Sturmian bounds for H₆⁵⁺ as a twisted trigonal prism

Nuclei 1–3 (charge 1) are at height z = 2, 2.4 from the z axis, at azimuths 15°, 135° and 255°; nuclei 4–6 (charge 1) are at height z = −2, 2.4 from the z axis, at azimuths −15°, 105° and 225°. They are held fixed. An electron in ℝ³, at distances r₁, …, r₆ from them, has H = −½Δ − 1/r₁ − … − 1/r₆ in atomic units. We enclose its ground energy E.

Bounds are rounded outwards (lower ones down, upper ones up). Gaps come from the printed bounds.

The point group D₃ makes all 6 sites equivalent. The table gives the distances Rᵢⱼ, the potential of the other charges Zⱼ, and ⟨H⟩ (rounded up) in each nucleus's own 1s orbital. Distances, overlaps and matrices are shown rounded, but used unrounded.
site | to 1 | to 2 | to 3 | to 4 | to 5 | to 6 | Σ Zⱼ/Rᵢⱼ | 1s energy
1 | 0 | 4.16 | 4.16 | 4.19 | 5.25 | 6.12 | 1.07 | −1.57
Site 1 gives E ≤ −1.57, and merging all 6 units of charge gives E ≥ −18.

In the inner product of −½Δ + k²/2, k/rᵢ = Σₙ Pᵢₙ/n, where Pᵢₙ projects on the n² Sturmians of shell n about site i (hydrogen orbitals, all with exponent k). So H ≥ −k²/2 exactly when K = Σ ZᵢPᵢₙ/n is at most k (Birman–Schwinger). Past shell N, replacing 1/n by 1/(N+1) raises K and gives a lower bound on E, while replacing it by 0 gives an upper bound. As Σₙ Pᵢₙ = 1, either leaves a finite matrix.

For N = 1, K ≤ 3 + ½Σ ZᵢPᵢ₁, and that sum's nonzero eigenvalues are those of Mᵢⱼ = S(Rᵢⱼ)Zⱼ, with the overlap S(R) = (1+kR)e^(−kR). For a positive v, the top one lies between the least and greatest (Mv)ᵢ/vᵢ (Collatz–Wielandt). At k = 3.55, S(4.16) = 6.1×10⁻⁶ and the rest are under 0.0005. Each row sums to 1 + 2×6.1×10⁻⁶ + …, which unrounded is at most 1.001. So K ≤ 3 + 1.001/2 ≤ 3.55, and E ≥ −6.30125.
For the upper bound, K ≥ Σ ZᵢPᵢ₁. At k = 1.15, S(4.16) = 0.049, S(4.19) = 0.047, S(5.25) = 0.017 and S(6.12) = 0.0070. Each row sums to 1 + 2×0.049 + 0.047 + 0.017 + 0.0070, which unrounded is at least 1.167. So K reaches 1.167 ≥ 1.15, and E ≤ −0.66125.

More shells, with k tuned, give these bounds in interval arithmetic. Only functions invariant under D₃ are needed, as the ground state is positive.
N | functions | tail 6/(N+1) | lower | upper | gap/(−E) | time
1 | 1 | 3 | −6.13 | −0.67 | 311% | 10 ms
2 | 5 | 2 | −3.56 | −0.87 | 153% | 10 ms
3 | 14 | 3/2 | −2.54 | −1.19 | 77% | 10 ms
4 | 30 | 6/5 | −2.05 | −1.47 | 33% | 10 ms
6 | 91 | 6/7 | −1.808 | −1.711 | 5.5% | 20 ms
8 | 204 | 2/3 | −1.776 | −1.738 | 2.2% | 70 ms
12 | 650 | 6/13 | −1.765 | −1.754 | 0.63% | 0.6 s
16 | 1496 | 6/17 | −1.7619 | −1.7571 | 0.27% | 3.6 s
17 | 1785 | 1/3 | −1.7616 | −1.7575 | 0.23% | 5.0 s
From N = 8 to 17 the gap falls like N^−3.0. The upper bound passes site 1's −1.57 by N = 6. An uncertified Ritz calculation in 294 Gaussians gives −1.7600.

A cut only misprices the weight beyond it. Here, uncertified, are the N = 17 trial state's weights ⟨Pᵢₙ⟩ in percent, the Gaussians' ⟨1/rᵢ⟩ = −∂E/∂Zᵢ, and the same derivative of the N = 2 lower bound.
site | n=1 | 2 | 3 | 4 | 5 | 6 | n>6 | ⟨1/rᵢ⟩ | at N=2
1 | 8.1 | 9.5 | 15.7 | 23.4 | 21.8 | 10.5 | 11.0 | 0.341 | 1.18
So ⟨−½Δ⟩ ≈ −1.760 + 6×0.341 ≈ 0.29.

Multiplying every length by t, at N = 12, with the nuclear repulsion U ≥ 3.221/t:
t | E | gap/(−E) | E + U at least
0.25 | [−5.3430, −5.3404] | 0.049% | 7.54
0.5 | [−3.1355, −3.1318] | 0.12% | 3.30
0.75 | [−2.2437, −2.2378] | 0.26% | 2.05
1 | [−1.765, −1.754] | 0.63% | 1.45
1.25 | [−1.473, −1.453] | 1.4% | 1.10
1.5 | [−1.287, −1.250] | 3.0% | 0.860
2 | [−1.096, −1.000] | 9.6% | 0.514